Quantum Max Cut on a 3-regular graph with 8 vertices and 12 edges, with weights

On 8 qubits, hᵢⱼ = (1 − SWAPᵢⱼ)/2 projects on a singlet. Bound the top eigenvalue λ of Σ w hᵢⱼ over the 12 edges:
w = 2 on 1–2, 1–3, 2–4, 3–4, 5–6, 5–7, 6–8, 7–8
w = 1 on 1–8, 2–3, 4–5, 6–7

Bounds are rounded outwards (lower ones down, upper ones up). Percentages come from the printed bounds, and the share of λ that the matching achieves is rounded down.

Any state's score bounds λ from below. A maximum cut, {1,4,6,7} | {2,3,5,8}, misses 2–3, 6–7, and scores 18/2 as a product state. Singlets on the matching 1–3, 2–4, 5–7, 6–8 leave 1/4 on the other edges, and score 8 + 12/4 = 11.

From above, a star of d edges has Σh ≤ (d+1)/2, so the positive parts of 2⟨h⟩ − 1 form a fractional matching. Its dual, yᵢ + yⱼ ≥ w with y = 2 on {6,7}, 3/2 on {1,4} and 1/2 on {2,3} (0 elsewhere), gives λ ≤ (20 + 8)/2 = 14.

Squares of Hermitian operators are nonnegative, and expand by h² = h and {hᵢⱼ, hᵢₖ} = (hᵢⱼ + hᵢₖ − hⱼₖ)/2. Images are under the 16 symmetries generated by (2 3), (6 7), (1 4)(5 8) and (1 5)(2 6)(3 7)(4 8).
  (8 − 5(h₁₂ + h₁₃) − h₁₈)² = 64 − 40(h₁₂ + h₁₃) − 10h₁₈ − 12.5h₂₃ − 2.5(h₂₈ + h₃₈), weight 1, 4 images
The weighted sum is ≥ 0, with constant 4×64 = 256. Dropping non-edges, each coefficient of −h should reach 20w:
  8 edges like 1–2: 40
  1–8, 4–5: 2×10 = 20
  2–3, 6–7: 2×12.5 = 25
So λ ≤ 256/20 = 12.8.

Diagonalization certifies 12.60350 ≤ λ ≤ 12.60351. Measured from the lower end, the stars are 11% off and these squares 1.6%. At level k of a hierarchy, a semidefinite program finds the best sum of squares of degree-k polynomials in Paulis or swaps:
  Pauli level 1 (7 moments): λ ≤ 17.0001, 35% off
  swap level 1 (38 moments): λ ≤ 12.6153, 0.094% off
  Pauli level 2 (38 moments): λ ≤ 12.6051, 0.013% off
  swap level 1 plus products of two edges (73 moments): λ ≤ 12.60351, <0.001% off

Uncertified ⟨h⟩ at swap level 1 (in brackets, the top eigenstate), for one edge of each symmetry class: 0.74 (0.74) on 1–2, 0.37 (0.36) on 1–8, 0.00 (0.00) on 2–3.

Total spin 4 scores 0. For each lower total spin S, the top eigenvalue, and its bound from swap level 1 with ⟨hS²⟩ = S(S+1)⟨h⟩ imposed:
  S = 3, irrep [7,1], dimension 8 − 1 = 7: x/2 ≈ 4.562, where x² − 10x + 8 = 0; bound 4.743
  S = 2, irrep [6,2], dimension 28 − 8 = 20: x/2 ≈ 8.546, where x⁴ − 42x³ + 596x² − 3120x + 3584 = 0; bound 8.849
  S = 1, irrep [5,3], dimension 56 − 28 = 28: 10.960; bound 11.373
  S = 0, irrep [4,4], dimension 70 − 56 = 14: x/2 ≈ 12.604, where x⁴ − 54x³ + 944x² − 5856x + 8960 = 0; bound 12.616
Only S = 0 has a bound reaching λ.

By the printed squares alone, the matching achieves 11/12.8 ≥ 85.9% of λ.